Which operators carry a lower bound: two N–H σ bonds of the cation [NH3+]CF with its N–H6 bond stretched to 2.70 Å

The cation CH₅FN⁺ (SMILES [NH3+]CF), with its N–H6 bond stretched from 1.03 to 2.70 Å. Bond lengths in Å: N–H5 1.03. We keep 4 electrons in 4 localized RHF/6-31G orbitals, and freeze the other 22. Filled in the mean field: 1 = σ(N–H5), 2 = σ(N–H6). Empty: 3 = σ*(N–H6), 4 = σ*(N–H5).

Let a_p and b_p remove an up and a down electron from orbital p, and E_pq = a_p†a_q + b_p†b_q. Then H = Σ h_pq E_pq + ½ Σ (pq|rs) (E_pq E_rs − δ_qr E_ps) is defined by these rounded integrals, with h_pq = h_qp and (pq|rs) = (qp|rs) = (rs|pq). Any others are set to zero. That can drop small repulsion integrals, apart from their mean field, which we add to h. With that and the rounding, this H is only a model of the active space. Energies are in millihartree.
h11 = −2699, h22 = −2238, h33 = −1444, h44 = −1672, h12 = −203, h13 = 39, h14 = −258, h23 = −393, h24 = −63, h34 = −13
(11|11) = 754, (11|22) = 468, (11|33) = 260, (11|44) = 669, (22|22) = 589, (22|33) = 362, (22|44) = 429, (33|33) = 545, (33|44) = 242, (44|44) = 662
(12|12) = 31, (13|13) = 12, (14|14) = 170, (23|23) = 126, (24|24) = 22, (34|34) = 6
(11|12) = 37, (11|13) = −29, (11|14) = 51, (11|23) = 136, (11|24) = 32, (11|34) = −2, (22|12) = 33, (22|13) = 3, (22|14) = 115, (22|23) = 134, (22|24) = 11, (33|13) = 22, (33|14) = 42, (33|23) = −86, (44|12) = 27, (44|13) = −25, (44|14) = −7, (44|23) = 121, (44|24) = 25
(12|13) = 13, (12|14) = 11, (12|23) = 15, (12|24) = 22, (12|34) = 10, (13|14) = −3, (13|23) = −14, (13|24) = 9, (13|34) = 7, (14|23) = 50, (14|34) = −10, (23|24) = 6, (23|34) = −2, (24|34) = 10

E₀ is the lowest energy of this finite-basis H for 4 electrons with total spin 0. ⟨H⟩ is linear in the moments γ_pq = ⟨E_pq⟩ and Γ(pq|rs) = ⟨E_pq E_rs⟩ − δ_qr γ_ps, the spin-free one- and two-electron reduced density matrices (RDMs). As H is real, we can take the state to be real, with γ_pq = γ_qp and Γ(pq|rs) = Γ(rs|pq) = Γ(qp|sr). Minimizing ⟨H⟩ over all values of the moments that meet a chosen set of necessary conditions is a semidefinite program, and gives a lower bound (the variational 2-RDM method, or bootstrap).

Our operators are the excitations E_pq, the triplet excitations M_pq = √6 b_p†a_q, the singlet pairs S_pq = b_q a_p + b_p a_q, the triplet pairs T_pq = √6 a_q a_p, the hole pairs S† and T†, and c_p = √2 a_p and c†. The square roots only clear fractions. Averaging a state over all directions of its spin leaves γ and Γ unchanged, so we always do so, for trial states too. Then γ and Γ determine the averages of our operators' products. Normal ordering gives
⟨E_pq†E_rs⟩ = δ_pr γ_qs + Γ(qp|rs)
⟨M_pq†M_rs⟩ = 3δ_pr γ_qs − Γ(qp|rs) − 2Γ(qs|rp)
⟨S_pq†S_rs⟩ = Γ(pr|qs) + Γ(ps|qr)
⟨T_pq†T_rs⟩ = Γ(pr|qs) − Γ(ps|qr)
For holes, add 2δ_pq w_rs + 2δ_rs w_pq − δ_ps w_rq − δ_rq w_ps to each Γ(pq|rs), where w = δ − γ.

The N-representability conditions that we impose are:
- Sum rules, two for the number of electrons and one for the total spin: R = Σ γ_pp − 4, R_pq = Σ_r Γ(pq|rr) − 3γ_pq and V_pq = Σ_r Γ(pr|rq) are zero.
- Box bounds: 0 ≤ γ_pp ≤ 2, 0 ≤ Γ(pp|qq) ≤ 4, and any other γ is within ±1 and Γ within ±2.
- ⟨A†A⟩ ≥ 0 for each single operator A above.
- The square O†O has ⟨O†O⟩ ≥ 0 for every real combination O of the operators in a chosen basis, so that their moment matrix ⟨A†B⟩ is positive semidefinite. It has a block for each type of operator, and the constant 1 counts as type E. Complete blocks give the P (S, T), Q (S†, T†) and G (E, M) conditions.

This H is small enough to diagonalize, so we do that first. To make a trial state, we take the main kets of the exact lowest state, and optimize and round their amplitudes. This trial state, which we don't normalize, gives an upper bound. In its kets, pq creates the singlet pair a_p†b_q† + a_q†b_p†, and pp creates a_p†b_p†.
ψ = 200|11 22⟩ − 62|11 33⟩ − 46|11 23⟩ − 17|22 44⟩ − 15|12 33⟩ + 14|13 22⟩ − 5|14 23⟩ + 5|33 44⟩ − 4|22 33⟩ + 3|12 34⟩ + 3|14 22⟩ − 3|14 33⟩ + 3|23 44⟩ − 2|11 24⟩
Its energy is U ≈ −6783.097, and its correlation energy, counted from its first ket, is 62. The orbitals hold 1.96, 1.74, 0.27 and 0.02 electrons, each rounded separately. By the gap we mean U minus the lower bound, and by a gain or loss a rise or fall of the lower bound. We also use E₀ to judge our progress and decide when to stop.

We start with all 73 operators in the basis. The bound is then −6784.512, and the gap is 1.415. Adding the T1 and T2 conditions as well, ⟨O†O + OO†⟩ ≥ 0 for every cubic O, would leave 0.241. The question is which of our operators the bound needs, if we let the gap grow to a limit of about 5.4. Choices are made before rounding, and ties or very near ties are broken arbitrarily. Gains, losses and computed bounds follow from the rounded gaps, so a very small gain or loss shows as zero. Moments, matrix entries, weights and other diagnostics are each rounded from unrounded values, so they can disagree in the last digits, or show as zero when small. Numbers are computed in floating point unless they are called proved. Proved bounds are rounded outwards, and the windows between them come from the printed numbers, as do percentages. By the minimizer we mean the optimal moments, taken near their analytic centre if they aren't unique.

Leaving aside the smallest blocks:
block | operators | gap without it | gap with no other block
E | 17 | 53.3 | 75.9
M | 16 | 2.889 | 161.3
S | 10 | 2.380 | 1035
S† | 10 | 4.03 | 946
T | 6 | 1.415 | 4136
T† | 6 | 1.415 | 4136

The dual solution is a certificate: it writes ⟨H⟩ as the bound plus nonnegative terms, such as weighted squares. A term's slack is its value in ψ, so the slacks add up to the gap and show where the bound, or ψ, falls short. In a tight certificate, an operator's square can therefore have a large weight only if the operator nearly annihilates ψ. A certificate's split into squares isn't unique, so squares that we quote in different places can come from different splits.

These are some of the certificate's main squares:
weight | operator | slack
484 | E14 − 0.15 E33 + 0.11 E23 + 0.13 + … | 0.26
334 | E33 + 0.87 E22 − 0.32 E23 − 1.78 + … | 0.28
97 | M14 − 0.53 M33 − 0.51 M22 − 0.24 M11 + … | 0.17
50 | M22 − 0.68 M23 + 0.34 M33 + 0.31 M11 + … | 0.12
40 | S33 − 0.55 S23 + 0.23 S34 + 0.18 S22 + … | 0.02
23 | M23 + 0.75 M33 − 0.27 M11 − 0.26 M13 + … | 0.05
22 | E23 + 0.58 E22 − 0.53 E24 − 0.82 + … | 0.14
Since E14 takes an electron from the nearly empty σ*(N–H5), it nearly annihilates ψ, and its square averages to only 0.022 there.
The sum E22 + E33 counts the electrons in σ(N–H6) and σ*(N–H6) together, and that number fluctuates much less than its parts: its variance is 0.018 in ψ, against 0.37 for E33 alone.
The sum M22 + M33 is √6 times the spin-lowering operator of σ(N–H6) and σ*(N–H6) together, whose spins largely cancel: its square averages to 0.056 in ψ, against 0.29 for M33 alone.

Losses from leaving out sum rules instead: the R_pp → 0.000; the other R_pq → 0.000; the spin rules → 0.124; all but R → 1.095.

We first remove the whole of blocks T†, c and c†, which leaves a gap of 1.415. We then try removing each operator in turn, and drop E44, M44, S14, S24, T24 and T34, which add little. That leaves a gap of 1.426. From here we remove one operator at a time. Removing an operator is like adding an infinite ε to its diagonal entry in the moment matrix. As ε grows, the bound falls at the rate Z, the operator's diagonal entry in the certificate's Gram matrix. But Z shrinks as other operators take over, at first over the range r = −Z/(dZ/dε). So Zr is a rough guide to the loss. It is usually too low, and far too low if the others can't take over fully. One extra solve gives Z and r for every operator, from the interior-point solver's Hessian on the central path at a barrier weight of gap/200. The first time, we try every removal by solving again. After that we try the four with the least Zr, five at random, and those that lost least when last tried. We take the one that loses least, and the tables show it with a random sample of the others that we tried.

Next we remove these, with the gap after each: S13† → 1.436; M24 → 1.445.

With 51 operators left, the gap is 1.445. We try 11 removals, and show 6.
operator | Z | r | Zr | loss
E13 | 12 | 0.0042 | 0.050 | 0.180
E14 | 475 | 0.12 | 57 | 34.4
E42 | 0.030 | 0.73 | 0.022 | 0.038
M31 | 0.046 | 0.53 | 0.024 | 0.059
M42 | 0.011 | 2.4 | 0.026 | 0.038
T12 | 0.0094 | 2.6 | 0.024 | 0.032
We remove T12, which takes a triplet pair from σ(N–H5) and σ(N–H6).
The new minimizer has Γ(12|43) = −0.0020 (−0.0006 in ψ; coefficient 20 in ⟨H⟩, counting every term with this moment) and Γ(22|33) = 0.1227 (0.1251 in ψ). For A = T23, B = T14, C = T13 and D = T12,
⟨A†A⟩ = Γ(22|33) − Γ(23|32) = 0.0494
⟨A†B⟩ = Γ(12|43) − Γ(13|42) = 0.00173, ⟨B†B⟩ = Γ(11|44) − Γ(14|41) = 0.0014
⟨A†C⟩ = Γ(12|33) − Γ(13|32) = 0.1913, ⟨B†C⟩ = Γ(11|34) − Γ(13|41) = 0.0112, ⟨C†C⟩ = Γ(11|33) − Γ(13|31) = 0.757
⟨A†D⟩ = Γ(12|23) − Γ(13|22) = −0.243, ⟨B†D⟩ = Γ(11|24) − Γ(12|41) = −0.057, ⟨C†D⟩ = Γ(11|23) − Γ(12|31) = −0.76, ⟨D†D⟩ = Γ(11|22) − Γ(12|21) = 5.13
So O = A + 0.9B − 0.24C + 0.02D has ⟨O†O⟩ = −0.0018, against 0.0023 in ψ.

Next we remove E42, which leaves a gap of 1.508.

With 49 operators left, the gap is 1.508. We try 10 removals, and show 7.
operator | Z | r | Zr | loss
M12 | 0.91 | 0.061 | 0.056 | 0.099
M31 | 0.053 | 0.46 | 0.024 | 0.062
M42 | 0.016 | 2.9 | 0.046 | 0.078
S13 | 1.1 | 0.039 | 0.043 | 0.042
S23† | 14 | 0.0062 | 0.087 | 0.992
S33† | 0.55 | 0.050 | 0.028 | 0.492
T23 | 18 | 0.0033 | 0.059 | 0.224
We remove S13, which takes a singlet pair from σ(N–H5) and σ*(N–H6). That makes M23 matter more: its loss rises from 0.472 to 0.906.

With 48 operators left, the gap is 1.550. We try 11 removals, and show 7.
operator | Z | r | Zr | loss
E11 | 2.3 | 0.029 | 0.067 | 0.178
E21 | 23 | 0.19 | 4.4 | 3.00
E32 | 8.0 | 0.31 | 2.5 | 23.74
M31 | 0.050 | 0.75 | 0.038 | 0.082
M34 | 1.6 | 0.056 | 0.090 | 0.188
S34 | 5.2 | 0.0092 | 0.048 | 0.125
S12† | 40 | 0.019 | 0.76 | 0.789
We remove M31, which moves an electron from σ(N–H5) to σ*(N–H6) and flips its spin.

With 47 operators left, the gap is 1.632. We try 11 removals, and show 6.
operator | Z | r | Zr | loss
E11 | 2.4 | 0.029 | 0.070 | 0.177
E41 | 4.3 | 1.9 | 8.2 | 10.36
M13 | 5.9 | 0.031 | 0.18 | 0.318
M41 | 0.95 | 1.8 | 1.7 | 1.268
M42 | 0.016 | 3.1 | 0.050 | 0.077
S12 | 0.79 | 0.45 | 0.36 | 0.379
We remove M42, which moves an electron from σ(N–H6) to σ*(N–H5) and flips its spin.

Next we remove these, with the gap after each: S34† → 1.858; E11 → 2.034.

With 44 operators left, the gap is 2.034. We try 14 removals, and show 7.
operator | Z | r | Zr | loss
E13 | 14 | 0.0080 | 0.11 | 0.298
M12 | 0.86 | 0.082 | 0.071 | 0.129
M23 | 46 | 0.029 | 1.3 | 1.60
M34 | 2.1 | 0.067 | 0.14 | 0.306
S14† | 16 | 0.014 | 0.22 | 0.391
S23† | 13 | 0.013 | 0.17 | 1.17
S33† | 0.49 | 0.12 | 0.059 | 0.426
We remove M12, which moves an electron from σ(N–H6) to σ(N–H5) and flips its spin.
The new minimizer has Γ(12|32) = 0.027 (0.035 in ψ; coefficient 30 in ⟨H⟩) and Γ(23|33) = 0.1284 (0.1259 in ψ; coefficient −172 in ⟨H⟩). For A = M23, B = M33, C = M12 and D = M32,
⟨A†A⟩ = 3γ33 − 2Γ(22|33) − Γ(23|32) = 0.5022
⟨A†B⟩ = −3Γ(23|33) = −0.3852, ⟨B†B⟩ = 3γ33 − 3Γ(33|33) = 0.3019
⟨A†C⟩ = −3Γ(12|32) = −0.0815, ⟨B†C⟩ = −Γ(12|33) − 2Γ(13|32) = 0.0797, ⟨C†C⟩ = 3γ22 − 2Γ(11|22) − Γ(12|21) = 0.075
⟨A†D⟩ = −3Γ(23|23) = 1.507, ⟨B†D⟩ = 3γ23 − 3Γ(23|33) = −1.134, ⟨C†D⟩ = −Γ(12|23) − 2Γ(13|22) = −0.332, ⟨D†D⟩ = 3γ22 − 2Γ(22|33) − Γ(23|32) = 4.90
So O = A + 0.9B − 0.4C − 0.13D has ⟨O†O⟩ = −0.0050, against 0.014 in ψ.

Next we remove M43, which leaves a gap of 2.323.

With 42 operators left, the gap is 2.323. We try 9 removals, and show 5.
operator | Z | r | Zr | loss
E13 | 6.6 | 0.0061 | 0.040 | 0.176
E32 | 8.1 | 0.68 | 5.5 | 30.4
S12 | 0.91 | 0.70 | 0.64 | 0.91
S22† | 21 | 0.021 | 0.44 | 3.02
T14 | 12 | 0.0079 | 0.095 | 0.223
We remove E13, which moves an electron from σ*(N–H6) to σ(N–H5).
The new minimizer has Γ(13|41) = −0.008 (−0.003 in ψ; coefficient −6 in ⟨H⟩) and γ34 = −0.0035 (−0.0013 in ψ; coefficient −26 in ⟨H⟩). For A = E14, B = E13, C = E41 and D = E22,
⟨A†A⟩ = γ44 + Γ(14|41) = 0.0262
⟨A†B⟩ = γ34 + Γ(13|41) = −0.0120, ⟨B†B⟩ = γ33 + Γ(13|31) = 0.0278
⟨A†C⟩ = Γ(14|14) = −0.176, ⟨B†C⟩ = Γ(13|14) = −0.003, ⟨C†C⟩ = γ11 + Γ(14|41) = 1.96
⟨A†D⟩ = Γ(14|22) = 0.068, ⟨B†D⟩ = Γ(13|22) = 0.203, ⟨C†D⟩ = Γ(14|22) = 0.07, ⟨D†D⟩ = γ22 + Γ(22|22) = 3.38
So O = A + 0.8B + 0.1C − 0.07D has ⟨O†O⟩ = −0.0080, against 0.0042 in ψ.

Next we remove T14, which leaves a gap of 2.662.

With 40 operators left, the gap is 2.662. We try 11 removals, and show 7.
operator | Z | r | Zr | loss
E24 | 51 | 0.023 | 1.2 | 26.64
M11 | 13 | 0.030 | 0.39 | 47.2
M23 | 40 | 0.033 | 1.3 | 4.13
S22 | 4.0 | 0.37 | 1.5 | 2.69
S24† | 2.0 | 0.13 | 0.26 | 0.58
T13 | 1.1 | 0.071 | 0.078 | 0.031
T23 | 16 | 0.0053 | 0.085 | 0.031
We remove T13, which takes a triplet pair from σ(N–H5) and σ*(N–H6). That makes E22 matter more: its loss rises from 9.21 to 13.47.
The new minimizer has Γ(22|33) = 0.1219 (0.1251 in ψ) and Γ(23|32) = 0.0739 (0.0711 in ψ; coefficient 126 in ⟨H⟩). For A = T23 and B = T13,
⟨A†A⟩ = Γ(22|33) − Γ(23|32) = 0.0480
⟨A†B⟩ = Γ(12|33) − Γ(13|32) = 0.1983, ⟨B†B⟩ = Γ(11|33) − Γ(13|31) = 0.762
So O = A − 0.26B has ⟨O†O⟩ = −0.0036, against 0.0023 in ψ.

Next we remove T23, which leaves a gap of 2.693.

With 38 operators left, the gap is 2.693. We try 11 removals, and show 8.
operator | Z | r | Zr | loss
E34 | 27 | 0.043 | 1.2 | 25.01
M32 | 0.33 | 0.41 | 0.14 | 0.62
S33 | 71 | 0.027 | 1.9 | 1.91
S34 | 13 | 0.0073 | 0.095 | 0.54
S11† | 31 | 0.0080 | 0.25 | 9.62
S23† | 9.2 | 0.011 | 0.10 | 37.6
S24† | 2.2 | 0.11 | 0.24 | 0.57
S33† | 0.62 | 0.13 | 0.081 | 0.35
We remove S33†, which puts a singlet pair into σ*(N–H6).
The new minimizer has Γ(13|13) = −0.07 (−0.03 in ψ; coefficient 12 in ⟨H⟩) and Γ(24|24) = −0.06 (0.00 in ψ; coefficient 22 in ⟨H⟩). For A = S11†, B = S22†, C = S33† and D = S44†,
⟨A†A⟩ = 4 − 4γ11 + 2Γ(11|11) = 0.033
⟨A†B⟩ = 2Γ(12|12) = 0.021, ⟨B†B⟩ = 4 − 4γ22 + 2Γ(22|22) = 0.320
⟨A†C⟩ = 2Γ(13|13) = −0.147, ⟨B†C⟩ = 2Γ(23|23) = −1.014, ⟨C†C⟩ = 4 − 4γ33 + 2Γ(33|33) = 3.25
⟨A†D⟩ = 2Γ(14|14) = −0.36, ⟨B†D⟩ = 2Γ(24|24) = −0.11, ⟨C†D⟩ = 2Γ(34|34) = 0.05, ⟨D†D⟩ = 4 − 4γ44 + 2Γ(44|44) = 3.94
So O = A + 0.9B + 0.3C + 0.1D has ⟨O†O⟩ = −0.063, against 0.0026 in ψ.

With 37 operators left, the gap is 3.04. We try 11 removals, and show 7.
operator | Z | r | Zr | loss
E22 | 285 | 0.065 | 19 | 16.15
E31 | 0.40 | 0.78 | 0.31 | 1.02
M32 | 0.56 | 0.72 | 0.40 | 1.21
S11 | 0.60 | 1.2 | 0.72 | 24.37
S34 | 12 | 0.0070 | 0.084 | 0.52
S23† | 10 | 0.020 | 0.20 | 38.4
S24† | 1.9 | 0.11 | 0.21 | 0.49
We remove S24†, which puts a singlet pair into σ(N–H6) and σ*(N–H5).
The new minimizer has γ24 = 0.017 (−0.013 in ψ; coefficient −126 in ⟨H⟩) and Γ(12|41) = −0.004 (0.024 in ψ; coefficient 22 in ⟨H⟩). For A = S12†, B = S14†, C = S22† and D = S24†,
⟨A†A⟩ = 2 − γ11 − γ22 + Γ(11|22) + Γ(12|21) = 0.029
⟨A†B⟩ = −γ24 + Γ(11|24) + Γ(12|41) = −0.004, ⟨B†B⟩ = 2 − γ11 − γ44 + Γ(11|44) + Γ(14|41) = 0.026
⟨A†C⟩ = −2γ12 + 2Γ(12|22) = −0.086, ⟨B†C⟩ = 2Γ(12|42) = 0.005, ⟨C†C⟩ = 4 − 4γ22 + 2Γ(22|22) = 0.32
⟨A†D⟩ = −γ14 + Γ(12|24) + Γ(14|22) = −0.042, ⟨B†D⟩ = −γ12 + Γ(12|44) + Γ(14|42) = −0.063, ⟨C†D⟩ = −2γ24 + 2Γ(22|24) = −0.035, ⟨D†D⟩ = 2 − γ22 − γ44 + Γ(22|44) + Γ(24|42) = 0.26
So O = A + 0.6B + 0.3C + 0.3D has ⟨O†O⟩ = −0.018, against 0.0090 in ψ.

With 36 operators left, the gap is 3.53. We try 11 removals, and show 7.
operator | Z | r | Zr | loss
1 | 1198 | 0.015 | 18 | 32.8
E12 | 26 | 0.044 | 1.1 | 3.06
M14 | 74 | 0.020 | 1.5 | 2.51
M34 | 3.0 | 0.12 | 0.36 | 8.49
S11 | 0.62 | 1.3 | 0.81 | 24.44
S12 | 1.0 | 1.3 | 1.3 | 2.05
S34 | 14 | 0.0092 | 0.13 | 0.51
We remove S34, which takes a singlet pair from σ*(N–H6) and σ*(N–H5).
The new minimizer has Γ(23|24) = −0.060 (0.00 in ψ; coefficient 12 in ⟨H⟩), Γ(22|22) = 1.63, Γ(23|23) = −0.507, Γ(33|33) = 0.180, Γ(33|34) = −0.006, Γ(33|44) = 0.008 and Γ(34|43) = −0.001. For O = S34 + 0.6 S33 + 0.2 S22,
⟨O†O⟩ = [Γ(33|44) + Γ(34|43)] + 0.72Γ(33|33) + 0.08Γ(22|22) + 2.4Γ(33|34) + 0.8Γ(23|24) + 0.48Γ(23|23) = 0.007 + 0.130 + 0.130 − 0.014 − 0.048 − 0.243 = −0.038, against 0.0077 in ψ.

Next we remove S44†, which leaves a gap of 4.75.

Every removal that we try now would take the gap past our limit, so we stop. A check of all the removals shows that the cheapest, of E31, would raise it to 5.53. We end with these 34 operators, for which the bound is −6787.85 and the gap is 4.75:
Block E: all but E11, E13, E42 and E44
Block M: all but M12, M24, M31, M42, M43 and M44
Block S: all but S13, S14, S24 and S34
Block S†: S11†, S12†, S14†, S22†, S23†

Losses don't add. Two operators that can stand in for each other lose more together than the sum, and two that need each other lose less. We try a random 40 of the 386 pairs that share an orbital or a block. These are the three that lose most relative to the sum, the two that lose least, and three more at random:
A | B | without A | without B | without both
1 | E14 | 38.5 | 85.0 | 127.5
E12 | S14† | 3.72 | 35.9 | 136.4
E22 | E24 | 77.0 | 112.0 | 144.0
E32 | M23 | 71.8 | 6.62 | 82.1
M14 | M32 | 5.64 | 2.14 | 7.02
M14 | M33 | 5.64 | 2.69 | 24.71
M14 | S11† | 5.64 | 8.81 | 67.0
M21 | M32 | 1.16 | 2.14 | 2.77

The sum-of-squares certificate for the conditions that we chose, rounded to rational numbers and verified in exact arithmetic, proves E₀ ≥ −6787.85. These are some of its main squares:
weight | operator | slack
472 | E14 − 0.18 E33 + 0.1 E23 + 0.11 + … | 0.75
313 | E33 + 0.93 E22 − 0.23 E21 − 1.95 + … | 0.23
85 | M14 − 0.7 M22 − 0.67 M33 − 0.24 M11 + … | 0.44
76 | S33 − 0.37 S23 + 0.23 S22 − 0.11 S12 + … | 0.20
35 | M23 − 0.63 M22 − 0.47 M11 + 0.36 M33 + … | 0.19
32 | E23 + 0.59 E22 + 0.46 E12 − 0.71 + … | 0.30
The sum E22 + E33 counts the electrons in σ(N–H6) and σ*(N–H6) together, and that number fluctuates much less than its parts: its variance is 0.018 in ψ, against 0.35 for E22 alone.

With the trial state, we have proved −6787.85 ≤ E₀ ≤ −6783.09, a window of 4.76, or 7.7% of ψ's correlation energy. Our earlier diagonalization gave E₀ ≈ −6783.34, so the lower bound is off by 4.51 and the upper by 0.25.